Moment bounds for a linear bridge between formally e_g¹ and e_g² ions

The cluster has five orbitals and five electrons, with model parameters in eV:
- ion A: orbitals z² and x²−y² at ε = 0.4, with z² raised by 1; U = 5, J = 0.8
- ligand L: orbital z at ε = −3; U = 3
- ion B: orbitals z² and x²−y² at ε = −5.9, with z² raised by 1; U = 5, J = 0.8
Each atom has Σ εᵢnᵢ + U Σ nᵢ↑nᵢ↓, plus Kanamori's (U − 5J/2)nᵢnⱼ − 2J Sᵢ·Sⱼ + J(c†ᵢ↑c†ᵢ↓cⱼ↓cⱼ↑ + h.c.) for each pair of its orbitals. The hopping −t Σσ (c†ᵢσ cⱼσ + h.c.) has t = 1.2 for A(z²)–L(z) and B(z²)–L(z).

E(S) is this finite model's lowest energy with total spin S, measured from −10.8 eV, the rounded minimum without hopping. Do high-degree operators on single atoms or bilinears between atoms give the better lower bound?

Bounds are rounded outwards (lower ones down, upper ones up, after a tiny safety margin that can shift even round values). Gaps and percentages come from the printed numbers, and those marked ≤ are rounded up.

Writing n(s) for n electrons with spin s, the interacting atoms have these lowest energies at and near their fillings:
- A: 0(0) at 0; 1(1/2) at 0.4; 2(0) at 5.519; 2(1) at 4.4
- L: 0(0) at 0; 1(1/2) at −3; 2(0) at −3
- B: 1(1/2) at −5.9; 2(0) at −7.081; 2(1) at −8.2; 3(1/2) at −5.7

Without hopping, a lowest state has 1(1/2) on A, 2(0) on L and 2(1) on B, at 0.4 − 3 − 8.2. With it, numerical eigenvectors give E(1/2) ≤ −0.92914, E(3/2) ≤ −0.94277 and E(5/2) ≤ 4.0001. For certified lower bounds we minimize ⟨H⟩ over symmetric moments that make ⟨X†Y⟩ positive semidefinite for X and Y in one list for the whole cluster, in a state annihilated by Σnᵢ − 5, by the total Sᶻ − S and S⁺, and by operators that lead to an impossible sector. The list always has 1, c, c† and the bilinears within each atom.

One route adds the bilinears between atoms, which gives the D, Q and G conditions. The other makes each interacting atom's density matrix positive, and adds the spin-½ parts of its cubic operators c†cc and quintic ones c†c†ccc, with adjoints, in which just one orbital, a hopping one, appears an odd number of times. For example, with A's orbitals numbered in order, the commutator of c₁↑ with that atom's energy is 1.4c₁↑ + 5n₁↓c₁↑ + 2.6n₂↑c₁↑ + 3.4n₂↓c₁↑ − 0.8S⁻₂c₁↓ + 0.8c†₁↓c₂↓c₂↑. Spin dressing adds Sᶻc↑ + S⁻c↓, with an ion's spin and another atom's hopping electron.

constraints | moments for each S | seconds | E(1/2) ≥ | E(3/2) ≥ | gap/|E(3/2)|
atomic density matrices | 91, 91 | 0.2 | −1.276 | −1.0309 | 9.3%
those + cubic | 175, 175 | 0.5 | −1.039 | −0.9462 | 0.36%
those + cubic + quintic | 319, 319 | 0.8 | −1.0272 | −0.9461 | 0.35%
DQG | 165, 165 | 0.3 | −0.9330 | −0.94278 | ≤0.01%
DQG + atomic density matrices | 175, 175 | 0.4 | −0.9329 | −0.94278 | ≤0.01%
both routes | 367, 367 | 1.1 | −0.9313 | −0.94278 | ≤0.01%
both + spin dressing | 459, 459 | 1.4 | −0.9305 | −0.94278 | ≤0.01%

For the quartet, which hopping takes down to −0.943 eV, DQG ends within 0.01 meV, while the atomic route leaves 3.33 meV. The trial states put the doublet 13.63 meV above the quartet, and the table proves at least 12.27 meV. These are some uncertified optimal moments for S = 3/2, each rounded on its own, where a hop is Σσ (c†c + h.c.).

mean of | first row | with cubic | DQG | last row | trial state, symmetrized
electrons in A(z²) | 0.201 | 0.114 | 0.112 | 0.112 | 0.112
electrons in A(x²−y²) | 1.000 | 1.000 | 1.000 | 1.000 | 1.000
electrons in L(z) | 1.780 | 1.817 | 1.819 | 1.819 | 1.819
electrons in B(z²) | 1.019 | 1.069 | 1.069 | 1.069 | 1.069
electrons in B(x²−y²) | 1.000 | 1.000 | 1.000 | 1.000 | 1.000
spin squared on A | 0.968 | 0.861 | 0.858 | 0.858 | 0.858
spin squared on B | 1.935 | 1.907 | 1.909 | 1.909 | 1.909
hop A(z²)–L(z) | 0.974 | 0.881 | 0.877 | 0.877 | 0.877
hop L(z)–B(z²) | 0.660 | 0.533 | 0.528 | 0.528 | 0.528
spin product of A and B | 0.478 | 0.500 | 0.500 | 0.500 | 0.500

Scaling every hopping changes the comparison as follows.

S | factor | E(S) ≤ | with cubic | gap | DQG | gap
1/2 | 0.25 | −0.066674 | −0.0704 | 5.6% | −0.066728 | 0.081%
1/2 | 0.5 | −0.25782 | −0.2776 | 7.7% | −0.25837 | 0.21%
1/2 | 2 | −3.1524 | −3.391 | 7.6% | −3.1749 | 0.71%
1/2 | 4 | −9.2809 | −9.453 | 1.9% | −9.2989 | 0.19%
3/2 | 0.25 | −0.066763 | −0.066776 | ≤0.02% | −0.066765 | ≤0.01%
3/2 | 0.5 | −0.25908 | −0.25932 | 0.093% | −0.25909 | ≤0.01%
3/2 | 2 | −3.04725 | −3.0653 | 0.59% | −3.04726 | ≤0.01%
3/2 | 4 | −8.59610 | −8.6188 | 0.26% | −8.59611 | ≤0.01%